A sum of squares for the transverse-field Ising model on an infinite chain of period two

Each site has a spin ½ with Pauli matrices X, Y, Z, and a string is a product of these. H is the sum of h over all shifts of the site numbers by multiples of 2. Enclose the ground-state energy per cell, e₀, for
  (a) h = −3Z₁Z₂ − 3Z₂Z₃ − 5X₁ − 5X₂
  (b) h = 2Z₁Z₂ + 2Z₂Z₃ − 2X₁ − X₂
  (c) h = −2Z₁Z₂ − 3Z₂Z₃ − X₁ − X₂

Bounds are rounded outwards (lower ones down, upper ones up). Unless stated otherwise, percentages come from the rounded numbers as printed.

(a) Giving each term its own lowest eigenvalue, e₀ ≥ −16. The aim is to write the energy as a constant plus squares A†A, whose means cannot be negative. H is unchanged by shifts. Average the ground state over them, and write ≃ between operators that then have equal means. In A†A, two strings with real coefficients leave a cross term only if they commute, and a relative factor i reverses that. Take
  A₁ = 10 + Z₁Z₂ − 10X₃ − 3iZ₂Y₃ − 3iZ₃Y₄ − 2Z₁Z₃
    A₁†A₁ = 223 + 20Z₁Z₂ − 200X₃ − 40Z₁Z₃ − 8Z₁Z₂X₃ − 64Z₂Z₃ + 60Y₃Y₄ ≃ 223 + 20Z₁Z₂ − 200X₁ − 40Z₁Z₃ − 8Z₁Z₂X₃ − 64Z₂Z₃ + 60Y₁Y₂
  A₂ = 4 − 2Z₁Z₂ − Z₂Z₃ − 3X₂ + iY₁Z₂
    A₂†A₂ = 31 − 16Z₁Z₂ − 8Z₂Z₃ − 24X₂ + 4Z₁Z₃ − 4X₁ − 6Y₁Y₂
Let W = A₁†A₁ + 10A₂†A₂, and compare it with the energy term by term:
operator | coefficient in W | in 48h
Z₁Z₂ | 20 + 10·(−16) = −140 | −144
Z₂Z₃ | −64 + 10·(−8) = −144 | −144
X₁ | −200 + 10·(−4) = −240 | −240
X₂ | 10·(−24) = −240 | −240
Z₁Z₃ | −40 + 10·4 = 0 | 0
Z₁Z₂X₃ | −8 | 0
Y₁Y₂ | 60 + 10·(−6) = 0 | 0
1 | 223 + 10·31 = 533 | 0
So 48h ≃ W − 533 − 4Z₁Z₂ + 8Z₁Z₂X₃. As ⟨W⟩ ≥ 0 and no string's mean exceeds 1 in size, e₀ ≥ (−533 − 4 − 8)/48 = −545/48 ≥ −11.3542.

For an upper bound, start from the state with X₁ = X₂ = 1, repeated every two sites. With c = cos θ and s = sin θ, U = exp(iθG/2) has U†PU = cP + i·sPG if P anticommutes with G. Apply U, with all its repeats, in turn for
  G = Z₁Y₂, c₁ = 24/25, s₁ = 7/25
  G = Y₂Z₃, c₂ = 24/25, s₂ = 7/25
Only products of the fixed strings have nonzero means in the starting state, so ⟨Z₁Z₂⟩ = s₁c₂ = 168/625, ⟨Z₂Z₃⟩ = c₁s₂ = 168/625, ⟨X₁⟩ = ⟨X₂⟩ = c₁c₂ = 576/625. This gives ⟨h⟩ = −3·(168/625) − 3·(168/625) − 5·(576/625) − 5·(576/625) = −10.8288.

Hence −11.3542 ≤ e₀ ≤ −10.8288, a gap of 4.9% of the trial energy's depth below the spectrum's mean (at 0). A ring of 12 sites gives −10.923 (uncertified). Of the unrounded lower bound's slack in that ring, in shares rounded to add up, the squares in turn hold 25%, 13%, and the leftover terms 62%.

(b) Term by term, e₀ ≥ −7. Average as before. Take
  A₁ = 5 − 3X₂ − 2iZ₃Y₄ − 5Z₂Z₄
    A₁†A₁ = 63 − 30X₂ − 50Z₂Z₄ + 20Z₂Z₃X₄
  A₂ = 6 + 2Z₂Z₃ + 3Z₃Z₄ − 3X₃ − X₄
    A₂² = 59 + 24Z₂Z₃ + 36Z₃Z₄ − 36X₃ − 12X₄ + 12Z₂Z₄ − 4Z₂Z₃X₄ + 6X₃X₄ ≃ 59 + 24Z₂Z₃ + 36Z₁Z₂ − 36X₁ − 12X₂ + 12Z₂Z₄ − 4Z₂Z₃X₄ + 6X₁X₂
  A₃ = 2X₃ − X₄ − 2iZ₂Y₃
    A₃†A₃ = 9 − 4X₃X₄ + 8Z₂Z₃ ≃ 9 − 4X₁X₂ + 8Z₂Z₃
Let W = 2A₁†A₁ + 10A₂² + 15A₃†A₃:
operator | in W | in 180h
Z₁Z₂ | 10·36 = 360 | 360
Z₂Z₃ | 10·24 + 15·8 = 360 | 360
X₁ | 10·(−36) = −360 | −360
X₂ | 2·(−30) + 10·(−12) = −180 | −180
Z₂Z₄ | 2·(−50) + 10·12 = 20 | 0
Z₂Z₃X₄ | 2·20 + 10·(−4) = 0 | 0
X₁X₂ | 10·6 + 15·(−4) = 0 | 0
1 | 2·63 + 10·59 + 15·9 = 851 | 0
So 180h ≃ W − 851 − 20Z₂Z₄. Thus e₀ ≥ (−851 − 20)/180 = −871/180 ≥ −4.8389.

For an upper bound, take these blocks side by side (unnormalized, with Z = 1 on ↑), repeated every two sites:
  |↑⟩ + 4|↓⟩ on site 1, with ⟨X₁⟩ = 8/17, ⟨Z₁⟩ = −15/17
  7|↑⟩ + |↓⟩ on site 2, with ⟨X₂⟩ = 7/25, ⟨Z₂⟩ = 24/25
A term's mean is the product of its parts' means in the blocks. This gives ⟨h⟩ = 2·(−15/17)·(24/25) + 2·(24/25)·(−15/17) − 2·(8/17) − 7/25 = −1959/425 ≤ −4.6094.

Hence −4.8389 ≤ e₀ ≤ −4.6094, a gap of 5.0% of the trial energy's depth below the spectrum's mean (at 0). A ring of 12 sites gives −4.629. The squares hold 23%, 14%, 57%, and the leftover terms 6%.

(c) Term by term, e₀ ≥ −7. Average as before. Take
  A₁ = 12 − 3Z₁Z₂ − 10Z₂Z₃ − 3X₂ + 2iZ₂Y₃
    A₁†A₁ = 266 − 72Z₁Z₂ − 240Z₂Z₃ − 72X₂ + 60Z₁Z₃ − 40X₃ − 12Y₂Y₃ ≃ 266 − 72Z₁Z₂ − 240Z₂Z₃ − 72X₂ + 60Z₁Z₃ − 40X₁ − 12Y₂Y₃
  A₂ = 8 − 4Z₃Z₄ − 2X₃ + 2iZ₁Y₂ − 3iY₂Z₃ − 3Z₃Z₅
    A₂†A₂ = 106 − 64Z₃Z₄ − 32X₃ − 48Z₃Z₅ + 24Z₄Z₅ + 12Y₂Y₃ − 12Z₁Z₃ ≃ 106 − 64Z₁Z₂ − 32X₁ − 60Z₁Z₃ + 24Z₂Z₃ + 12Y₂Y₃
Let W = A₁†A₁ + A₂†A₂:
operator | in W | in 72h
Z₁Z₂ | −72 − 64 = −136 | −144
Z₂Z₃ | −240 + 24 = −216 | −216
X₁ | −40 − 32 = −72 | −72
X₂ | −72 | −72
Z₁Z₃ | 60 − 60 = 0 | 0
Y₂Y₃ | −12 + 12 = 0 | 0
1 | 266 + 106 = 372 | 0
So 72h ≃ W − 372 − 8Z₁Z₂. Thus e₀ ≥ (−372 − 8)/72 = −95/18 ≥ −5.2778.

For an upper bound, start from the uniform mixture with Z₁Z₂ = Z₂Z₃ = 1, repeated every two sites. Apply U, with all its repeats, in turn for
  G = Z₁Y₂, c₁ = 40/41, s₁ = −9/41
  G = Y₁Z₂, c₂ = 40/41, s₂ = −9/41
Then ⟨Z₁Z₂⟩ = ⟨Z₂Z₃⟩ = c₁c₂ = 1600/1681, ⟨X₁⟩ = −c₁s₂ = 360/1681, ⟨X₂⟩ = −s₁c₂ = 360/1681. This gives ⟨h⟩ = −2·(1600/1681) − 3·(1600/1681) − 360/1681 − 360/1681 = −8720/1681 ≤ −5.1873.

Hence −5.2778 ≤ e₀ ≤ −5.1873, a gap of 1.7% of the trial energy's depth below the spectrum's mean (at 0). A ring of 12 sites gives −5.202. The squares hold 31%, 63%, and the leftover terms 6%.